A gap from dropping squares of the density: one C–C π bond and two lone pairs of the anion [C-]#CO

The anion C₂HO⁻ (SMILES [C-]#CO, with its heavy atoms numbered from the left). Bond lengths in Å: C1–C2 1.22. We keep 6 electrons in 4 localized RHF/cc-pVDZ orbitals, and freeze the other 16. Filled in the mean field: 1 = p(O), 2 = sp(C1), 3 = π(C1–C2). Empty: 4 = π*(C1–C2).
H = Σ h_pq E_pq + ½ Σ (pq|rs) (E_pq E_rs − δ_qr E_ps), where E_pq = a†_p↑ a_q↑ + a†_p↓ a_q↓. It is defined by these rounded integrals, in millihartree, with h_pq = h_qp and (pq|rs) = (qp|rs) = (rs|pq). Any others are small, and are set to zero.
h11 = −1936, h22 = −1845, h33 = −1835, h44 = −1551, h13 = −51, h14 = 11, h34 = −50
(11|11) = 755, (11|22) = 171, (11|33) = 258, (11|44) = 273, (22|22) = 606, (22|33) = 377, (22|44) = 443, (33|33) = 474, (33|44) = 474, (44|44) = 514
(12|12) = 1, (13|13) = 4, (14|14) = 18, (23|23) = 26, (24|24) = 57, (34|34) = 127
(11|13) = 11, (11|14) = 79, (11|34) = −64, (22|13) = −18, (22|14) = −31, (22|34) = 116, (33|13) = −3, (33|14) = −26, (33|34) = −18, (44|13) = −5, (44|14) = −27, (44|34) = 9
(12|23) = −4, (12|24) = −6, (13|14) = 1, (13|34) = −17, (14|34) = −8, (23|24) = 35

The aim is a proved window on the lowest singlet level of one symmetry, with a gap that comes from an operator below H whose levels can be written down. The exact low levels and their states were computed first, by diagonalization. No proof relies on them, but they were used to pose the problem, and help to choose the symmetry, where to start, which bounds to try or keep and when to stop. A ket such as |22ud⟩ is the normalized, spin-adapted configuration with those occupations n1, n2, …, where u and d are single electrons that raise and lower the running spin by ½ (Condon–Shortley phases, creators in orbital order). Numbers are shown rounded, so 0.00 need not be exactly zero, and bounds are rounded outwards. Any number whose inputs aren't all shown comes from unrounded values, and a list of the lowest or largest may stop within a tie.

Setting up
Every term of H conserves the parity of n2. E₁ ≤ E₂ ≤ … are the levels of H on the 7 singlet configurations of 6 electrons with n2 even.
Measure energies from ⟨2220|H|2220⟩ = 2h11 + 2h22 + 2h33 + (11|11) + (22|22) + (33|33) + 4(11|22) + 4(11|33) + 4(22|33) − 2(12|12) − 2(13|13) − 2(23|23) = −2·1936 − 2·1845 − 2·1835 + 755 + 606 + 474 + 4·171 + 4·258 + 4·377 − 2 − 2·4 − 2·26 = −6235. The mean field of |2220⟩, F_pq = h_pq + Σ_r n_r [(pq|rr) − ½(pr|rq)], has F11 = −328, F22 = −170, F33 = −121, F44 = 627 and F13 = −75, with the rest at most 1 in size.
The lowest diagonal energies:
  |2220⟩ at 0
  ⟨22ud|H|22ud⟩ = F44 − F33 − (33|44) + 2(34|34) = 627 + 121 − 474 + 2·127 = 528 (π → π*)
  ⟨u22d|H|u22d⟩ = F44 − F11 − (11|44) + 2(14|14) = 627 + 328 − 273 + 2·18 = 718 (p(O) → π*)
  |2202⟩ at 842, |2022⟩ at 1056

A trial state for E₁
Let ψ be the normalized lowest state in a trial space of selected configurations, with the mean μ (an upper bound), the residual r = (H − μ)ψ and the variance σ² = |r|². Select |2220⟩. Then μ = 0.0 and σ² = 19800. Adding a configuration f, with residual r and Δ = H_ff − μ, should lower μ by the second-order gain √(Δ²/4 + r²) − Δ/2 ≈ r²/Δ. Each addition cancels its share of σ², but brings new residuals.
Candidates to add:
  |2202⟩ (π² → π*²): r = 127, Δ = 842, gain 19, share 81%
  |2022⟩ (sp(C1)² → π*²): r = 57, Δ = 1056, gain 3.1, share 16%
Add |2202⟩, the best one of these for μ. Then μ = −18.7 and σ² = 3820. Instead, |2022⟩ gives μ = −3.1, σ² = 16200. If the first level is E and the second is at least β > μ, then ⟨(H − E)(H − β)⟩ ≥ 0 gives Temple's bound E ≥ μ − σ²/(β − μ), whose last term is the loss.

Dropping every square
For any occupations ν, put ρ_pp = n_p − ν_p and, for p < q, ρ_pq = E_pq + E_qp. With a and b running over these pairs, H = c + Σ u_a ρ_a + W, where W = ½ Σ (a|b) ρ_a ρ_b and u_pq = h_pq + Σ_r [ν_r (pq|rr) − ½(pr|rq)]. Any part of W with a positive definite matrix is a sum of squares and can be dropped, as in Onsager's argument.
Take ν from |2220⟩, so that u_pq = F_pq + ½ Σ_r (ν_r − 1)(pr|rq):
  u11 = −328 + ½(755 + 1 + 4 − 18) = 43
  u22 = −170 + ½(1 + 606 + 26 − 57) = 118
  u33 = −121 + ½(4 + 26 + 474 − 127) = 67.5
  u44 = 627 + ½(18 + 57 + 127 − 514) = 471
  u14 = −1 + ½(79 − 6 − 17 + 27) = 40.5
  u13 = −69, u34 = 4.5
There W has the mean ½ Σ (pq|pq)⟨ρ_pq²⟩ = 18 + 57 + 127 = 202, so c = −202. The matrix (a|b) is positive definite, by an exact check, so W ≥ 0. That leaves the one-electron operator −659 + Σ u_pq E_pq. Rotating the orbitals within each symmetry to diagonalize u turns its diagonal into −17.2, 118.0, 123.9 and 474.8. The lowest fillings in this sector:
  2220, one singlet: −659 − 2·17.2 + 2·118.0 + 2·123.9 = −209.6
  2211, one singlet: −209.6 − 123.9 + 474.8 = 141.3
  1221, one singlet: −209.6 + 17.2 + 474.8 = 282.4
So E₁ ≥ −210 and E₂ ≥ 141. With β = 141, E₁ ≥ −18.7 − 3820/159.7 = −42.7.

Keeping the Coulomb terms
For a diagonal bound, keep back C = ½κ Σ (pp|qq) ρ_pp ρ_qq − ½η Σ ρ_pp² from W, and borrow ½ε ρ_pq² for each p < q, with ε large enough that the rest is positive definite given Σ ρ_pp = 0. Since ρ_pq is at most m = 2 − |n_p + n_q − 2| in size, H is at least the diagonal B = c + Σ u_pp ρ_pp + C − Σ |u_pq| m − ½ε Σ m². Scan 21 pairs of κ and η. With β for level 2 of B, these rows have the best pair and some others:
  κ = 0 and η = 0: ε = 0, β = 71.5
  κ = 0.5 and η = 0: ε = 18.5, β = 19
  κ = 0.8 and η = 0: ε = 182, β = −629
  κ = 1 and η = 5: ε = 4483.5, β = −26383
  κ = 1 and η = 10: ε = 2189, β = −12636
  κ = 1 and η = 20: ε = 1042.5, β = −5797
  κ = 1 and η = 40: ε = 471.5, β = −2451
With κ = 0 and η = 0, an exact check allows ε = 0, and B is lowest in this sector for these occupations:
  2220, one singlet: −202 + 0 + 0 − 90 + 0 = −292
  1221, one singlet: −202 + 428 + 0 − 154.5 + 0 = 71.5
  2211, one singlet: −202 + 403.5 + 0 − 118.5 + 0 = 83
So E₁ ≥ −292 and E₂ ≥ 71. With β = 71, E₁ ≥ −18.7 − 3820/89.7 = −62.

Giving the squares back to the lowest configurations
On |2220⟩, |u22d⟩ and |22ud⟩, B is −292, 71.5 and 83, whereas H_ff is 0, 718 and 528. On the rest, B ≥ 434. Of four such sets of lowest configurations that were tried, this one best combines a wide gap with a small matrix.
Let i and j run over a model space, and on the span of the other configurations let H be at least a diagonal matrix with entries b_f > e. Completing the square in their amplitudes folds them into the effective Hamiltonian M_ij = H_ij − Σ_f H_if H_fj/(b_f − e) (Löwdin's partitioning). As H − e has no more negative eigenvalues than M − e, and M falls as e rises, level k is at least the lesser of e and M's k-th eigenvalue.
Fold into |2220⟩, |u22d⟩ and |22ud⟩, with b_f = B_f and e = 350. This e is a round value near the best one, which was found numerically. The largest terms:
  |2202⟩: couplings 127, 24, 38; H_ff = 842, b_f − e = 108
  |2022⟩: couplings 57, 8.5, −49; H_ff = 1056, b_f − e = 154
  |u2d2⟩: couplings 11, −72, −15; H_ff = 1130, b_f − e = 96.5
  |0222⟩: couplings 18, −151, −1.4; H_ff = 2123, b_f − e = 85
Then:
  M11 = 0 − 127²/108 − 57²/154 − 18²/85 − … = −176
  M22 = 718 − 151²/85 − 72²/96.5 − 24²/108 − … = 389
  M33 = 528 − 49²/154 − 38²/108 − 15²/96.5 − … = 496
  M13 = 0 − 127·38/108 + 57·49/154 + 11·15/96.5 + … = −25
  M23 = 64 − 72·15/96.5 − 24·38/108 + 8.5·49/154 + … = 45
M's lower triangle:
  |2220⟩: −176
  |u22d⟩: 8, 389
  |22ud⟩: −25, 45, 496
Its eigenvalues are −177, 373 and 513. So E₂ ≥ 350. With β = 350, E₁ ≥ −18.7 − 3820/369 = −29.1.
Keeping squares within bonds was also tried, and gives β = 105 (computed), so it isn't used.

Improving the trial state for E₁
Candidates to add:
  |2022⟩: r = 0.989·57 − 0.146·26 = 52.6, Δ = 1075, gain 2.6, share 72%
  |u2d2⟩ (p(O) π → π*²): r = 0.146·105 + 0.989·11.3 = 26.5, Δ = 1149, gain 0.61, share 18%
  |0222⟩: r = 0.989·18 − 0.15·4 = 17.2, Δ = 2142, gain 0.14, share 8%
Add |2022⟩ and |u2d2⟩, the best two of these for the window. Then μ = −21.90 and σ² = 421. So E₁ ≥ −21.90 − 421/372 = −23.04. From here, aim for a window of at most 1 on E₁.
Candidates to add:
  |22ud⟩: r = −2.85, Δ = 550, gain 0.015, share 2%
  |u22d⟩: r = −3.7, Δ = 740, gain 0.018, share 3%
  |0222⟩ (p(O)² → π*²): r = 20, Δ = 2145, gain 0.19, share 95%
Add |0222⟩, the best one of these for the window. Then μ = −22.0881 and σ² = 12.8. So E₁ ≥ −22.0881 − 12.8/372 = −22.1226. Instead, |22ud⟩ gives μ = −21.9158, σ² = 409.9, E₁ ≥ −23.018; |u22d⟩ gives μ = −21.919, σ² = 374.3, E₁ ≥ −22.926.

Result
So E₁ lies in [−22.1226, −22.0881], a window of 0.0345. Diagonalization gives E₁ = −22.10766 and E₂ = 499 (computed).
Temple's loss with each β, for the states with σ² = 3820 and 12.81:
  no squares kept, β = 141: 24 and 0.079
  Coulomb terms, β = 71: 43 and 0.14
  folding, β = 350: 10 and 0.034
  the exact E₂, β = 499: 7.4 and 0.025

A second case: the out-of-plane π electrons of the anion [C-]#CO with its C2–O bond stretched to 2.10 Å

The anion C₂HO⁻ (SMILES [C-]#CO, with its heavy atoms numbered from the left), with its C2–O bond stretched from 1.46 to 2.10 Å. Bond lengths in Å: C1–C2 1.22. We keep 4 electrons in 3 localized RHF/def2-SVP orbitals, and freeze the other 18. Filled in the mean field: 1 = p(O), 2 = π(C1–C2). Empty: 3 = π*(C1–C2).
Now H has these integrals:
h11 = −1462, h22 = −1045, h33 = −655, h12 = −19, h13 = −18, h23 = 104
(11|11) = 766, (11|22) = 200, (11|33) = 196, (22|22) = 478, (22|33) = 477, (33|33) = 518
(12|12) = 1, (13|13) = 3, (23|23) = 130
(11|13) = 32, (11|23) = −42, (22|12) = −3, (22|13) = −10, (22|23) = −21, (33|12) = −4, (33|13) = −11, (33|23) = 20
(12|23) = −5, (13|23) = −3

The aim is a proved window on the lowest singlet level, with a gap that comes from an operator below H whose levels can be written down. Again the exact levels and states were used to pose the problem, and help to choose where to start, which bounds to try or keep and when to stop.

Setting up
E₁ ≤ E₂ ≤ … are the levels of H on the 6 singlet configurations of 4 electrons.
Measure energies from ⟨220|H|220⟩ = 2h11 + 2h22 + (11|11) + (22|22) + 4(11|22) − 2(12|12) = −2·1462 − 2·1045 + 766 + 478 + 4·200 − 2 = −2972. The mean field of |220⟩ has F11 = −297, F22 = −168, F33 = 558 and F12 = −22, with the rest at most 1 in size.
The lowest diagonal energies:
  |220⟩ at 0
  ⟨2ud|H|2ud⟩ = F33 − F22 − (22|33) + 2(23|23) = 558 + 168 − 477 + 2·130 = 509 (π → π*)
  ⟨u2d|H|u2d⟩ = F33 − F11 − (11|33) + 2(13|13) = 558 + 297 − 196 + 2·3 = 665 (p(O) → π*)
  ⟨202|H|202⟩ = 2F33 − 2F22 + (22|22) + (33|33) − 4(22|33) + 2(23|23) = 2·558 + 2·168 + 478 + 518 − 4·477 + 2·130 = 800 (π² → π*²)

A trial state for E₁
Select |220⟩. Then μ = 0.0 and σ² = 16930.
Candidates to add:
  |202⟩: r = 130, Δ = 800, gain 21, share 99.8%
Add it. Then μ = −20.59 and σ² = 209.

Dropping every square
Take ν from |220⟩, so that u_pq = F_pq + ½ Σ_r (ν_r − 1)(pr|rq):
  u11 = −297 + ½(766 + 1 − 3) = 85
  u22 = −168 + ½(1 + 478 − 130) = 6.5
  u33 = 558 + ½(3 + 130 − 518) = 365.5
  u23 = −1 + ½(−21 − 20) = −21.5
  u12 = −22, u13 = 18
There W has the mean ½ Σ (pq|pq)⟨ρ_pq²⟩ = 3 + 130 = 133, so c = −133. The matrix (a|b) is positive definite, by an exact check, so W ≥ 0. That leaves the one-electron operator −316 + Σ u_pq E_pq. Rotating the orbitals to diagonalize u turns its diagonal into 88.9, 0.0 and 368.1. The lowest fillings in this sector:
  220, one singlet: −316 + 2·88.9 + 2·0.0 = −138.2
  121, one singlet: −138.2 − 88.9 + 368.1 = 141.0
  211, one singlet: −138.2 − 0.0 + 368.1 = 229.9
So E₁ ≥ −139 and E₂ ≥ 141. With β = 141, E₁ ≥ −20.595 − 209.4/161.6 = −21.90.

Keeping squares within bonds
To keep more, split the orbitals into pieces, and keep back from W some squares within single pieces. Borrow ½ε ρ_pq² for each pair across pieces, with ε the least whole number that makes the rest positive definite given Σ ρ_pp = 0. For such a pair u ρ_pq − ½ε ρ_pq² ≥ −(|u| + ε) m, where m can be n_p + n_q, 2 or 4 − n_p − n_q, and we take these for ν_p + ν_q below, at and above 2. What remains is a sum of independent pieces, whose levels add.
The pieces are (2,3) and orbital 1. With nothing kept, ε = 0 and level 2 is β = 88, with three electrons in (2,3) and one electron in orbital 1. Each round scans a grid of multiples for each square, and a grid of changes to all of them at once. Each row is the best of one scan.
Changing these multiples of squares, with any others as they were (a negative one is borrowed):
  55(ρ23 + 0.2(ρ33 − ρ22))²: ε = 1, β = 142
  100(ρ22 + ρ33)²: ε = 0, β = 168
  60(ρ23 + 0.2(ρ33 − ρ22))² and 50(ρ22 + ρ33)²: ε = 5, β = 185
Keep 60(ρ23 + 0.2(ρ33 − ρ22))² and 50(ρ22 + ρ33)². Level 2 then has three electrons in (2,3) and one electron in orbital 1.
Changing these multiples of squares:
  55(ρ23 + 0.2(ρ33 − ρ22))²: ε = 1, β = 192
  150(ρ22 + ρ33)²: ε = 7, β = 279
Keep 150(ρ22 + ρ33)². Level 2 then has three electrons in (2,3) and one electron in orbital 1.
Changing these multiples of squares:
  55(ρ23 + 0.2(ρ33 − ρ22))²: ε = 1, β = 292
  100(ρ22 + ρ33)²: ε = 6, β = 232
Keep 55(ρ23 + 0.2(ρ33 − ρ22))². Level 2 then has three electrons in (2,3) and one electron in orbital 1.
Changing these multiples of squares:
  50(ρ23 + 0.2(ρ33 − ρ22))²: ε = 1, β = 288
  100(ρ22 + ρ33)²: ε = 1, β = 242
  60(ρ23 + 0.2(ρ33 − ρ22))² and 200(ρ22 + ρ33)²: ε = 11, β = 317
Keep 60(ρ23 + 0.2(ρ33 − ρ22))² and 200(ρ22 + ρ33)². Level 2 then has three electrons in (2,3) and one electron in orbital 1.
Keeping 60(ρ23 + 0.2(ρ33 − ρ22))² + 200(ρ22 + ρ33)², an exact check allows ε = 11. The pairs across pieces take c to −191 and the u_pp to 118, 39.5 and 365.5. Each piece's levels, for 0, 1, 2, … electrons:
  (2,3): 731; 221, 570; singlets 100, 557, 849 and triplet 336; 626, 975; 1541
  orbital 1: −236; −118; 0
The lowest sums that can be a singlet:
  nothing excited: −191 + 99.6 + 0 = −91.4
  three electrons in (2,3) and one electron in orbital 1: −191 + 625.9 − 118 = 316.9
  the second singlet of (2,3): −191 + 557.3 + 0 = 366.3
So E₁ ≥ −92 and E₂ ≥ 316. With β = 316, E₁ ≥ −20.59 − 209/337 = −21.22.

Keeping the Coulomb terms
Scan 21 pairs of κ and η. With β for level 2 of B, these rows have the best pair and some others:
  κ = 0 and η = 0: ε = 0, β = 68
  κ = 0.5 and η = 0: ε = 1.5, β = 149
  κ = 0.5 and η = 5: ε = 1.5, β = 144
  κ = 0.5 and η = 10: ε = 1.5, β = 139
  κ = 0.5 and η = 20: ε = 1, β = 130.5
  κ = 0.5 and η = 40: ε = 1, β = 110.5
  κ = 0.8 and η = 0: ε = 73, β = −59
With κ = 0.5 and η = 0, an exact check allows ε = 1.5, and B is lowest in this sector for these occupations:
  220, one singlet: −133 + 0 + 0 − 79 − 6 = −218
  211, one singlet: −133 + 359 + 10.5 − 83 − 4.5 = 149
  121, one singlet: −133 + 280.5 + 223 − 79.5 − 4.5 = 286.5
So E₁ ≥ −218 and E₂ ≥ 149. With β = 149, E₁ ≥ −20.595 − 209/170 = −21.83.

Giving the squares back to the lowest configurations
On |220⟩, |2ud⟩ and |u2d⟩, B is −218, 149 and 286.5, whereas H_ff is 0, 509 and 665. On the rest, B ≥ 533. Of three such sets of lowest configurations that were tried, this one best combines a wide gap with a small matrix.
Fold into |220⟩, |2ud⟩ and |u2d⟩, with b_f = B_f and e = 470. This e is a round value near the best one, which was found numerically. The largest terms:
  |202⟩: couplings 130, 57, 7.1; H_ff = 800, b_f − e = 64
  |ud2⟩: couplings 4.2, −3, −61; H_ff = 1087, b_f − e = 204.5
  |022⟩: couplings 3, 0, −62; H_ff = 2216, b_f − e = 764
Then:
  M11 = 0 − 130²/64 − 4.2²/204.5 − 3²/764 = −264
  M22 = 509 − 56.6²/64 − 3²/204.5 = 459
  M33 = 665 − 61²/204.5 − 62²/764 − 7.1²/64 = 641
  M12 = −1 − 130·56.6/64 + 4.2·3/204.5 = −116
  M13 = −1 − 130·7.1/64 + 4.2·61/204.5 + 3·62/764 = −14
M's lower triangle:
  |220⟩: −264.2
  |2ud⟩: −116, 459
  |u2d⟩: −14, 13, 640.96
Its eigenvalues are −283, 476 and 642. So E₂ ≥ 470. With β = 470, E₁ ≥ −20.595 − 209/491 = −21.03.

Improving the trial state for E₁
Candidates to add:
  |2ud⟩: r = −0.1565·56.6 − 0.988·1.41 = −10.25, Δ = 530, gain 0.20, share 50%
  |u2d⟩: r = −0.988·1.4 − 0.16·7.1 = −2.5, Δ = 686, gain 0.0091, share 3%
  |ud2⟩ (p(O) π → π*²): r = 0.156·34 + 0.988·4.2 = 9.5, Δ = 1108, gain 0.081, share 43%
  |022⟩: r = 0.988·3 − 0.16 = 2.8, Δ = 2237, gain 0.0035, share 4%
Add |2ud⟩ and |ud2⟩, the best two of these for the window. Then μ = −20.8757 and σ² = 12.4. So E₁ ≥ −20.8757 − 12.4/491 = −20.9010.

Result
So E₁ lies in [−20.901, −20.8757], a window of 0.0253. Diagonalization gives E₁ = −20.88345 and E₂ = 497 (computed).
Temple's loss with each β, for the states with σ² = 209 and 12.37:
  no squares kept, β = 141: 1.3 and 0.076
  squares within bonds, β = 316: 0.62 and 0.037
  Coulomb terms, β = 149: 1.2 and 0.073
  folding, β = 470: 0.43 and 0.025
  the exact E₂, β = 497: 0.40 and 0.024